Delsarte–Yudin bounds for 60 axes on ℝP² with the frame potential (1 − r²)¹⁷

N = 60 undirected axes in ℝ³ act as classical particles. Two at an angle θ have the distance r = sin θ. The energy E sums (1 − r²)¹⁷ over all 1770 pairs, and E₀ is its minimum.

Bounds are rounded outwards (lower ones down, upper ones up). Gaps come from the printed bounds.

With t = cos²θ, a pair has f(t) = t¹⁷. The zonal polynomials of ℝP² are P₁ = (3t − 1)/2, P₂ = (35t² − 30t + 3)/8, P₃ = (231t³ − 315t² + 105t − 5)/16, P₄ = (6435t⁴ − 12012t³ + 6930t² − 1260t + 35)/128, P₅ = (46189t⁵ − 109395t⁴ + 90090t³ − 30030t² + 3465t − 63)/256, … By the addition theorem, each structure factor S_k = 1 + (1/30) Σ_pairs P_k(t) is a sum of squares. For h = Σ c_k P_k,
E = 1800 c₀ − 30 h(1) + Σ_pairs (f − h) + 30 Σ_(k≥1) c_k S_k,
so E₀ ≥ 1800 c₀ − 30 h(1) if h ≤ f and c₁, c₂, … ≥ 0.

Where should h touch f? The uniform moments are ⟨t^j⟩ = 1/3, 1/5, 1/7, 1/9, 1/11, 1/13, 1/15, 1/17, 1/19, … If S₁ to S_m vanished, a particle's 59 partners would have Σ t^j = 60⟨t^j⟩ − 1 = 19, 11, 53/7, 17/3, 49/11, 47/13, 3, 43/17, 41/19, … up to j = m. Rule m, the Gauss or Radau quadrature for these sums, puts w partners at each root t of a polynomial. As f's derivatives are nonnegative, its Hermite interpolant there is an h ≤ f. Each has c_k ≥ 0, and proves E₀ ≥ 30 Σ w f. The last column is the rule's own 1 + Σ w P_(m+1)(t), which no real configuration can make negative. All entries are calculated from the unrounded t and w.
m | polynomial | t (w) | f(t) | lower bound | S_(m+1)
1 | 59t − 19 | 0.322 (59) | 4.309×10⁻⁹ | 7×10⁻⁶ | −21
2 | t(19t − 11) | 0 (26.18), 11/19 (32.82) | 0, 9.223×10⁻⁵ | 0.09 | −17
3 | 63t² − 52t + 5 | 1/9 (38.37), 5/7 (20.63) | 6.0×10⁻¹⁷, 0.003280 | 2.0 | −15
4 | t(105t² − 112t + 23) | 0 (16.7), 0.278 (28.12), 0.789 (14.19) | 0, 3.454×10⁻¹⁰, 0.01782 | 7.5 | −12
5 | 693t³ − 903t² + 287t − 13 | 0.054 (27.38), 0.416 (21.16), 0.833 (10.46) | 2.9×10⁻²², 3.363×10⁻⁷, 0.04457 | 13.98 | −10
6 | t(5577t³ − 8547t² + 3675t − 385) | 0 (12.16), 0.155 (22.24), 0.519 (16.4), 0.859 (8.21) | 0, 1.714×10⁻¹⁴, 1.421×10⁻⁵, 0.07540 | 18.57 | −8.4
7 | 1716t⁴ − 3003t³ + 1617t² − 273t + 7 | 0.031 (20.9), 0.255 (18.14), 0.590 (13.1), 0.874 (6.86) | 2.3×10⁻²⁶, 8.204×10⁻¹¹, 0.0001267, 0.1013 | 20.91 | −6.0
8 | t(2431t⁴ − 4719t³ + 3003t² − 693t + 42) | 0 (9.29), 0.093 (17.64), 0.334 (14.96), 0.633 (10.94), 0.881 (6.17) | 0, 2.7×10⁻¹⁸, 8.160×10⁻⁹, 0.0004197, 0.1166 | 21.731 | −2.5
9 | 46189t⁵ − 94809t⁴ + 66066t³ − 18018t² + 1617t − 21 | 0.016 (14.96), 0.139 (14.71), 0.369 (13.17), 0.646 (10.15), 0.883 (6.01) | 1.8×10⁻³¹, 2.7×10⁻¹⁵, 4.378×10⁻⁸, 0.0005943, 0.1203 | 21.856 | 4.6
At m = 10, the rule has a root outside (0, 1). Rule 9 has S₁₁ = 8.9, S₁₂ = −7.3, S₁₃ = 2.2, S₁₄ = −0.43, S₁₅ = 0.83.

For an explicit h of degree 4, round the nodes to 0, 0.3, 0.3, 0.8, 0.8 (doubled where h is tangent). Calculated unrounded and shown to 4 decimals (or to one digit where that would give 0), f's divided differences are
order 0: 0, 1×10⁻⁹, 1×10⁻⁹, 0.0225, 0.0225
order 1: 4×10⁻⁹, 7×10⁻⁸, 0.045, 0.4785
order 2: 2×10⁻⁷, 0.0901, 0.8669
order 3: 0.1126, 1.5537
order 4: 1.8014
h = (4×10⁻⁹)t + (2×10⁻⁷)t(t − 0.3) + 0.1126t(t − 0.3)² + 1.8014t(t − 0.3)²(t − 0.8)
= −0.1196t + 0.9593t² − 2.4094t³ + 1.8014t⁴
= 0.008 + 0.0489 P₁ + 0.073 P₂ + 0.066 P₃ + 0.0358 P₄.
Here f − h = t(t − 0.3)²(t − 0.8)² f⁽⁵⁾(ξ)/120 ≥ 0, h(1) = 0.2317 and E₀ ≥ 7.

Rule 9 violates S₁₂ ≥ 0. Linear programs go further, with h ≤ f proved in interval arithmetic.
degree | k > 9 held at S_k ≈ 0 | nearest shells t (w) with w ≥ 0.01, uncertified | lower bound | next S_k ≤ −0.002 (k ≤ 28) | seconds
12 | 12 | 0.382 (12.15), 0.649 (9.95), 0.883 (5.98) | 21.868 | S₁₃ = −6.3 | 0.1
13 | 12, 13 | 0.419 (8.57), 0.653 (9.51), 0.883 (5.95) | 21.881 | S₁₄ = −5.3 | 0.09
14 | 12, 13, 14 | 0.496 (4.8), 0.661 (8.57), 0.884 (5.9) | 21.893 | S₁₅ = −4.2 | 0.08
15 | 12, 13, 14, 15 | 0.56 (4.98), 0.674 (6.84), 0.884 (5.86) | 21.900 | S₁₆ = −2.8 | 0.08
28 | 12, 13, 14, 15, 16, 17, 24, 25, 26 | 0.593 (6.18), 0.688 (5), 0.884 (5.83) | 21.904 | – | 0.2

The best of 1000 numerical descents has, numerically, the point group S6, 20 kinds of site and the Delaunay coordinations 5 (×6), 6 (×54), with t from 9×10⁻⁸ to 0.902. Its verified energy gives 21.904 ≤ E₀ ≤ 22.011. Relative to the upper bound, the gap is 100% at degree 1, 100% at 2, 91% at 3, 66% at 4, 36% at 5, 16% at 6, 5.0% at 7, 1.3% at 8, 0.70% at 9, 0.65% at 12, 0.59% at 13, 0.54% at 14, 0.50% at 15 and 0.49% at 28.

Of the remaining gap of 0.107, Σ (f − h) supplies 17.9% (all shares are uncertified, and from unrounded values). Here the trial's pairs are assigned to the relaxed optimum's nearest shell in t, for the first 7 of 10:
r | partners, relaxed | partners, trial | share of gap
0.340 | 5.83 | 5.9 | 16.6%
0.559 | 5.00 | 5.6 | 0.9%
0.638 | 6.18 | 5.7 | 0.2%
0.789 | 9.08 | 9.5 | 0.2%
0.859 | 6.43 | 5.4 | under 0.1%
0.923 | 1.92 | 3.7 | under 0.1%
0.945 | 9.94 | 8.5 | under 0.1%
The S_k supply 82.1%, with 18.7% from those that the next table leaves out. Forbidding P_k at degree 28 adds the last column to the relative gap. A 0 means zero within the solvers' tolerance.
k | c_k | relaxed S_k | trial S_k | share of gap | loss
1 | 0.125 | 0 | 7.3×10⁻⁷ | under 0.1% | 100%
2 | 0.184 | 0 | 0.00059 | 3.1% | 99%
7 | 0.0299 | 0 | 0.0052 | 4.4% | 12%
8 | 0.0107 | 0 | 0.12 | 34.8% | 3.8%
9 | 0.00233 | 0 | 0.26 | 17.4% | 0.35%
10 | 0 | 6.8 | 6.5 | 0% | 0
11 | 0 | 1.9 | 1.3 | 0% | 0
12 | 0.000416 | 0 | 0.31 | 3.7% | 0.13%

No slack term can exceed the gap, so a ground state has S₁ ≤ 0.107/(30c₁) ≤ 0.029.